A sum of squares for two coupled anharmonic coordinates

(a) A particle in two dimensions has H = −∇² + V with V = x⁴ − x²y²/2 + y⁴/4 (ħ²/2m = 1). E₀ is its lowest energy. Enclose E₀ between a sum of squares and a Gaussian.
(b) As in (a), with V = 2x⁴ − x²y²/2 + y⁴/4.

Bounds are rounded outwards (lower ones down, upper ones up). Gaps and percentages come from the rounded numbers as printed.

(a) For any real vector field W, H = ΣAᵢ†Aᵢ + U with Aᵢ = ∂ᵢ + Wᵢ and U = V + div W − |W|². So E₀ ≥ min U.

W = (x/2, y/2) has div W = 1 and |W|² = x²/4 + y²/4, so
  U = x⁴ − x²y²/2 + y⁴/4 − x²/4 − y²/4 + 1
    = (x² − y²/4 − 1/8)² + (3/16)(y² − 5/6)² + 41/48
and E₀ ≥ 41/48 > 0.854.

W = (x, y/2) has div W = 3/2 and |W|² = x² + y²/4, so
  U = x⁴ − x²y²/2 + y⁴/4 − x² − y²/4 + 3/2
    = (x² − y²/4 − 1/2)² + (3/16)(y² − 4/3)² + 11/12
and E₀ ≥ 11/12 > 0.916.

Upper bound. Let ψ² be Gaussian with variances (α, β) and mean 0, so that its kinetic energy is 1/(4α) + 1/(4β). Here ⟨V⟩ = 3α² − αβ/2 + 3β²/4. With α = 1/3 and β = 2/3, E₀ ≤ (3/4 + 3/8) + (1/3 − 1/9 + 1/3) = 121/72 < 1.681.

So 0.916 ≤ E₀ ≤ 1.681, a gap of 47% of the zero-point energy. Numerically (uncertified) E₀ ≈ 1.6113. On the same scale the lower bounds 0.854 and 0.916 miss it by 47% and 43%, and the upper by 4.3%.

(b) W = (2x/3, 2y/3) has div W = 4/3 and |W|² = 4x²/9 + 4y²/9, so
  U = 2x⁴ − x²y²/2 + y⁴/4 − 4x²/9 − 4y²/9 + 4/3
    = 2(x² − y²/8 − 1/9)² + (7/32)(y² − 8/7)² + 580/567
and E₀ ≥ 580/567 > 1.02.

W = (x, y/2) has div W = 3/2 and |W|² = x² + y²/4, so
  U = 2x⁴ − x²y²/2 + y⁴/4 − x² − y²/4 + 3/2
    = 2(x² − y²/8 − 1/4)² + (7/32)(y² − 6/7)² + 17/14
and E₀ ≥ 17/14 > 1.21.

Upper bound. Here ⟨V⟩ = 6α² − αβ/2 + 3β²/4. With α = 1/4 and β = 1/2, E₀ ≤ (1 + 1/2) + (3/8 − 1/16 + 3/16) = 2.

So 1.21 ≤ E₀ ≤ 2.00, a gap of 41% of the zero-point energy. Numerically (uncertified) E₀ ≈ 1.915. On the same scale the lower bounds 1.02 and 1.21 miss it by 47% and 37%, and the upper by 4.4%.